Diffusion coefficient of a lattice gas whose particles have two internal states

Each site of an infinite chain is empty (0) or holds one particle, in state X or Y. Strings of adjacent sites change at these rates, which add where two rules make the same change:
X0 ⇌ 0X: 4 both ways
X0 ⇌ Y0: 1/4 both ways
0X ⇌ 0Y: 1/4 both ways
In equilibrium the sites are independent, and 0, X, Y have probabilities 1/3, 1/3, 1/3. Particles are conserved, so there is no gap: if nothing else is conserved, hydrodynamics predicts that a wave of small wave number k relaxes at the rate Dk². Bound the Green–Kubo coefficient D.

Bounds are rounded outwards (lower ones down, upper ones up). Percentages come from the printed bounds, and the one after “at least” is rounded down.

The density is 2/3, and the particle number's variance per site is χ = 2/9. By the Varadhan–Spohn formula, Dχ is the infimum of ΣPc(d + δG)². The sum is over the forward moves, of probability P, rate c and particle displacement d, and δG is the change in any weighted count G of local patterns. G = 0 gives Dχ ≤ (1/9)(4) = 4/9, so D ≤ 2.

Upper bounds. Let N count a pattern, with * for any site. Scaling one count optimally removes b²/A, where b = ΣPc·d·δG and A = ΣPc·δG². For G = N(XY) − N(YX), the flux Pc splits by (d, δG), apart from (0, 0), as (0, −1): 1/54, (0, 1): 1/54, (1, 0): 16/81, (1, 1): 16/81, (1, 2): 4/81. The distinct gains from a pattern of up to 3 sites that contains no 0, alone or less its mirror image:
G | b | A | D ≤
N(XY) | 4/27 | 1/6 | 1.408
N(XXY) | 4/81 | 1/18 | 1.803
N(XY) − N(YX) | 8/27 | 35/81 | 1.086
N(XXY) − N(YXX) | 8/81 | 89/729 | 1.641
Together, N(XY) − N(YX), N(X*Y) − N(Y*X) and N(XYY) − N(YYX) have A = [[315,−144,105], [−144,306,3], [105,3,89]]/729 and b = (8/27, 0, 8/81). The weights −A⁻¹b = (−1.08, −0.514, 0.486) remove b·A⁻¹b, and give D ≤ 0.7723.

Lower bounds. Take other reversible rates a, of either sign, on the same moves, such that forward minus backward rates in a window equal h(window less its last site) − h(window less its first). Then ΣPa·δG = 0 for every G, and Cauchy–Schwarz gives Dχ ≥ (ΣPad)²/Σ(Pa²/c).
With each rule padded to 2 sites, take a = 2 for X0→0X (c = 4), −1 for X0→Y0 (c = 1/4), 1 for 0X→0Y (c = 1/4). Here c counts only the rules as padded. Then h = [X] + [Y], where brackets test a pattern. So Dχ ≥ (2/9)²/(1), and D ≥ 2/9.
With each rule padded to 4 sites, take a = 18 for 0X00→00X0 (c = 4), 12 for 0X0X→00XX (c = 4), 12 for 0X0Y→00XY (c = 4), 12 for XX00→X0X0 (c = 4), 6 for XX0X→X0XX (c = 4), 6 for XX0Y→X0XY (c = 4), 12 for YX00→Y0X0 (c = 4), 6 for YX0X→Y0XX (c = 4), 6 for YX0Y→Y0XY (c = 4), −2 for 0X00→0Y00 (c = 1/4), 1 for 0X0X→0Y0X (c = 1/4), 1 for 0X0Y→0Y0Y (c = 1/4), −6 for XX00→XY00 (c = 1/4), −3 for XX0X→XY0X (c = 1/4), −3 for XX0Y→XY0Y (c = 1/4), −6 for YX00→YY00 (c = 1/4), −3 for YX0X→YY0X (c = 1/4), −3 for YX0Y→YY0Y (c = 1/4), 2 for 00X0→00Y0 (c = 1/4), 6 for 00XX→00YX (c = 1/4), 6 for 00XY→00YY (c = 1/4), −1 for X0X0→X0Y0 (c = 1/4), 3 for X0XX→X0YX (c = 1/4), 3 for X0XY→X0YY (c = 1/4), −1 for Y0X0→Y0Y0 (c = 1/4), 3 for Y0XX→Y0YX (c = 1/4), 3 for Y0XY→Y0YY (c = 1/4). Here c counts only the rules as padded. Then h = 16[*X*] − 10[*XX] − 10[*XY] + 2[*Y*] + 4[*YX] + 4[*YY] + 3[X*X] + 3[X*Y] − 10[XX*] + 7[XXX] + 7[XXY] + 4[XY*] − 7[XYX] − 7[XYY] + 3[Y*X] + 3[Y*Y] − 10[YX*] + 7[YXX] + 7[YXY] + 4[YY*] − 7[YYX] − 7[YYY]. So Dχ ≥ (10/9)²/(391/27), and D ≥ 150/391.

Optimizing over all patterns, or all such rates, within a window:
sites | independent choices of a | D ≥ | D ≤ | seconds
2 | 1 | 0.2222 | 1.086 | <0.01
3 | 1 | 0.2222 | 0.7719 | <0.01
4 | 4 | 0.3838 | 0.6404 | 0.05
5 | 8 | 0.3884 | 0.5867 | 0.5
6 | 29 | 0.4613 | – | 0.6

So 0.4613 ≤ D ≤ 0.5867, a width of 21% of the upper bound. The uncorrelated estimate G = 0 is too high by at least 240%. With the same rates at other densities (a on 5 sites, G on 4):
density | bound from G = 0 | D ≥ | D ≤
2/11 | 2.000 | 1.101 | 1.463
2/5 | 2.000 | 0.6513 | 1.012
6/7 | 2.000 | 0.2802 | 0.4544
18/19 | 2.000 | 0.2418 | 0.3825